Three lower bounds compared for a sextic single well

(a) A particle on the line has H = −d²/dx² + V with V = x⁶ − x⁴/5 − x³/10 (ħ²/2m = 1). E₀ is its lowest energy. Bound E₀ by a solvable potential, by a factorization and by Temple's inequality.
(b) As in (a), with V = x⁶ − x⁴/5 − x³/5.

Bounds are rounded outwards (lower ones down, upper ones up), and energy variances are rounded up. Gaps, percentages and ratios of misses come from the rounded numbers as printed.

(a) The harmonic potential V₀ = x² has levels eₙ = (2n + 1). Since
  V − V₀ + 11/20 = x⁶ − x⁴/5 − x³/10 − x² + 11/20 = (x − 5/6)²[x²(x + 5/6)² + (107/90)(x + 254/321)² + 304/14445] + (1/16)(x − 20/81)² + 1921/131220 ≥ 0
min–max gives E₀ ≥ 1 − 11/20 = 9/20.

For real W(x), integrating ‖ψ′ + Wψ‖² by parts gives H = A†A + U, with A = d/dx + W and U = V + W′ − W². As A†A ≥ 0, E₀ ≥ inf U, and a number lies under U if the difference can be written with no negative term. With W = bx³ + ax, U = (1 − b²)x⁶ − (2ab + 1/5)x⁴ − x³/10 + (3b − a²)x² + a, and inf U is largest near a = 0.983 and b = 0.558. For W = 3x³/5 + 29x/30,
  W′ = 9x²/5 + 29/30 and W² = 9x⁶/25 + 29x⁴/25 + 841x²/900
  U = 16x⁶/25 − 34x⁴/25 − x³/10 + 779x²/900 + 29/30
  U − 29/30 = 16x⁶/25 − 34x⁴/25 − x³/10 + 779x²/900 = (16/25)x²(x² − 9/8)² + (2/25)x²(x − 5/8)² + 7x²/288 ≥ 0
so E₀ ≥ 29/30 > 0.966.

Let E₁ be the next level. The harmonic potential V₀ = 64x²/25 has levels eₙ = (8/5)(2n + 1). Since
  V − V₀ + 2 = x⁶ − x⁴/5 − x³/10 − 64x²/25 + 2 = (x + 1)²[x²(x − 1)² + (9/5)(x − 37/36)² + 397/12240] + (361/3400)(x − 15/19)² ≥ 0
min–max gives E₁ ≥ 24/5 − 2 = 14/5. If E₁ ≥ ρ, then (H − E₀)(H − ρ) ≥ 0, so a state of mean energy η < ρ and variance σ² gives Temple's bounds η − σ²/(ρ − η) ≤ E₀ ≤ η.

For ψ = φ = e^(−x²), (H − 1)ψ = (x⁶ − x⁴/5 − x³/10 − 4x² + 1)φ. Averaging over the normalized φ², x is Gaussian with mean 0 and variance 1/4, so ⟨x²⟩ = 1/4, ⟨x³⟩ = 0, ⟨x⁴⟩ = 3/16, ⟨x⁵⟩ = 0, ⟨x⁶⟩ = 15/64, ⟨x⁷⟩ = 0, ⟨x⁸⟩ = 105/256, ⟨x⁹⟩ = 0, ⟨x¹⁰⟩ = 945/1024 and ⟨x¹²⟩ = 10395/4096. Then
  (ψ, (H − 1)ψ) = ⟨x⁶ − x⁴/5 − x³/10 − 4x² + 1⟩ = 15/64 − 3/80 − 1 + 1 = 63/320
  ‖(H − 1)ψ‖² = ⟨x¹² − 2x¹⁰/5 − x⁹/5 − 199x⁸/25 + x⁷/25 + 361x⁶/100 + 4x⁵/5 + 78x⁴/5 − x³/5 − 8x² + 1⟩ = 10395/4096 − 189/512 − 4179/1280 + 1083/1280 + 117/40 − 2 + 1 = 34303/20480
so η = 1 + 63/320 = 383/320 and σ² = 34303/20480 − (63/320)² < 1.64. Thus E₀ ≥ 383/320 − 1.64/(14/5 − 383/320) > 0.173.

So 0.966 ≤ E₀ ≤ 1.197, a gap of 21% of the zero-point energy (1.10). Numerically (uncertified) E₀ ≈ 1.0937. On the same scale the lower bounds 0.450, 0.966 and 0.173 miss it by 59%, 12% and 84%, and the upper by 9.4%. Here the factorization comes 0.6437/0.1277 ≈ 5.0 times closer than the solvable potential.

(b) The harmonic potential V₀ = 9x²/16 − 9x/80 has levels eₙ = (3/4)(2n + 1) − 9/1600. Since
  V − V₀ + 7/30 = x⁶ − x⁴/5 − x³/5 − 9x²/16 + 9x/80 + 7/30 = (x − 3/4)²[(x + 7/10)²[(x + 1/20)² + 773/5400] + (961/1350)(x + 407/620)²] + (1/256)(x + 3/2)² + 91/7680 ≥ 0
min–max gives E₀ ≥ 1191/1600 − 7/30 = 2453/4800.

With W = kx³ + bx + a, U = (1 − k²)x⁶ − (2bk + 1/5)x⁴ − (2ak + 1/5)x³ + (3k − b²)x² − 2abx + b − a², and inf U is largest near a = −0.0622, b = 1.01 and k = 0.558. For W = x³/2 + x − 1/16,
  W′ = 3x²/2 + 1 and W² = x⁶/4 + x⁴ − x³/16 + x² − x/8 + 1/256
  U = 3x⁶/4 − 6x⁴/5 − 11x³/80 + x²/2 + x/8 + 255/256
  U − 39/40 = (x + 5/6)²[(3/4)(x² − 5x/6 − 1/8)² + (7/240)(x − 43/84)² + 53/20160] + (1/64)(x + 1/54)² + 1357/233280 ≥ 0
so E₀ ≥ 39/40 = 0.975.

The harmonic potential V₀ = 9x²/4 − 3x/20 has levels eₙ = (3/2)(2n + 1) − 1/400. Since
  V − V₀ + 13/8 = x⁶ − x⁴/5 − x³/5 − 9x²/4 + 3x/20 + 13/8 = (x − 1)²[x²(x + 1)² + (9/5)(x + 17/18)² + 7/360] + x²/8 ≥ 0
min–max gives E₁ ≥ 1799/400 − 13/8 = 1149/400 > 14/5.

For ψ = φ = e^(−x²), (H − 1)ψ = (x⁶ − x⁴/5 − x³/5 − 4x² + 1)φ. Averaging over the normalized φ², x is Gaussian with mean 0 and variance 1/4, so ⟨x²⟩ = 1/4, ⟨x³⟩ = 0, ⟨x⁴⟩ = 3/16, ⟨x⁵⟩ = 0, ⟨x⁶⟩ = 15/64, ⟨x⁷⟩ = 0, ⟨x⁸⟩ = 105/256, ⟨x⁹⟩ = 0, ⟨x¹⁰⟩ = 945/1024 and ⟨x¹²⟩ = 10395/4096. Then
  (ψ, (H − 1)ψ) = ⟨x⁶ − x⁴/5 − x³/5 − 4x² + 1⟩ = 15/64 − 3/80 − 1 + 1 = 63/320
  ‖(H − 1)ψ‖² = ⟨x¹² − 2x¹⁰/5 − 2x⁹/5 − 199x⁸/25 + 2x⁷/25 + 91x⁶/25 + 8x⁵/5 + 78x⁴/5 − 2x³/5 − 8x² + 1⟩ = 10395/4096 − 189/512 − 4179/1280 + 273/320 + 117/40 − 2 + 1 = 34447/20480
so η = 1 + 63/320 = 383/320 and σ² = 34447/20480 − (63/320)² < 1.65. Thus E₀ ≥ 383/320 − 1.65/(14/5 − 383/320) = 9173/54720 > 0.167.

So 0.975 ≤ E₀ ≤ 1.197, a gap of 20% of the zero-point energy (1.12). Numerically (uncertified) E₀ ≈ 1.0916. On the same scale the lower bounds 0.511, 0.975 and 0.167 miss it by 52%, 10% and 83%, and the upper by 9.4%. Here the factorization comes 0.5806/0.1166 ≈ 5.0 times closer than the solvable potential.